Thermal correlation of the spin-½ transverse-field Ising model on the Lieb lattice with two types of bond at T = 5

The infinite Lieb lattice has sites A, B and C in each cell (x,y). With a bare letter meaning cell 0, the bonds of type 1 are the translates of A–B and A–B(−1,0); those of type 2 are the translates of A–C and A–C(0,−1). Each site has Pauli matrices X, Y, Z, and H is the sum of XᵢXⱼ over bonds of type 1, −(1/2) XᵢXⱼ over bonds of type 2 and −(1/2) Zᵢ over sites. Bound ⟨X₁X₂⟩, where spin 1 is on A and spin 2 is on B, in any equilibrium state at temperature T = 5 that has all of H's symmetries.

Bounds are rounded outwards (lower ones down, upper ones up), unless marked "about". Gaps come from the printed numbers.

In equilibrium no local operator a can lower the free energy, which gives the energy–entropy balance ⟨a†[H,a]⟩/T ≥ ⟨a†a⟩ ln(⟨a†a⟩/⟨aa†⟩). The right side is convex, and so at least its tangent (1 + t)⟨a†a⟩ − c⟨aa†⟩ whenever c ≥ eᵗ.

Number the nearby sites 3 = B(−1,0), 4 = C, 5 = C(0,−1), 6 = A(1,0). Then [H, X₁] = −iY₁ and [H, Z₁] = −2iY₁X₂ − 2iY₁X₃ + iY₁X₄ + iY₁X₅, and so on. Symmetry, with complex conjugation, reduces the averages needed below to m₁ = ⟨X₁X₂⟩, m₂ = ⟨Z₂⟩, m₃ = ⟨Z₁⟩ and m₄ = ⟨X₁X₆⟩. Each inequality is scaled to whole numbers.

For a lower bound:
a = Z₂ − iX₁Y₂ has ⟨a†a⟩ = 2 − 2m₁, ⟨aa†⟩ = 2 + 2m₁ and ⟨a†[H,a]⟩ = 4 − 8m₁ + m₂ + m₃ + 4m₄, and with t = 1, c = 11/4 gives 23 + 79m₁ + 2m₂ + 2m₃ + 8m₄ ≥ 0.
As no m exceeds 1 in size, m₁ ≥ −35/79, about −0.443.

For an upper bound:
a = Z₂ has ⟨a†a⟩ = 1, ⟨aa†⟩ = 1 and ⟨a†[H,a]⟩ = −4m₁, and with t = 0, c = 1 gives −m₁ ≥ 0.
So m₁ ≤ 0.

Imposing this for every a on k connected sites, at 12 equally spaced t up to ±0.6875, with stationarity and positive density matrices on k + 1 sites, is a semidefinite program. Gaps are relative to the size of the last interval's midpoint, −0.198.
k | shapes of k sites | unknown averages | m₁ ≥ | m₁ ≤ | gap | time
1 | 3 | 9 | −0.999 | 0.001 | 505% | 0.2 s
2 | 2 | 51 | −0.319 | −0.106 | 108% | 0.3 s
3 | 5 | 243 | −0.225 | −0.170 | 28% | 5 s

At k = 3, the range is [−0.959, 0.959] without the balance inequalities, [−0.454, −0.168] with only the negative t, [−0.225, −0.134] with only the positive t, and [−0.231, −0.168] with four t up to ±0.5625. Leaving out stationarity gives [−0.226, −0.168]. At other temperatures, with the t spaced to suit, it is [−0.051, −0.049] at T = 20, [−0.104, −0.095] at T = 10, [−0.509, −0.249] at T = 5/2 and [−0.872, −0.272] at T = 5/4.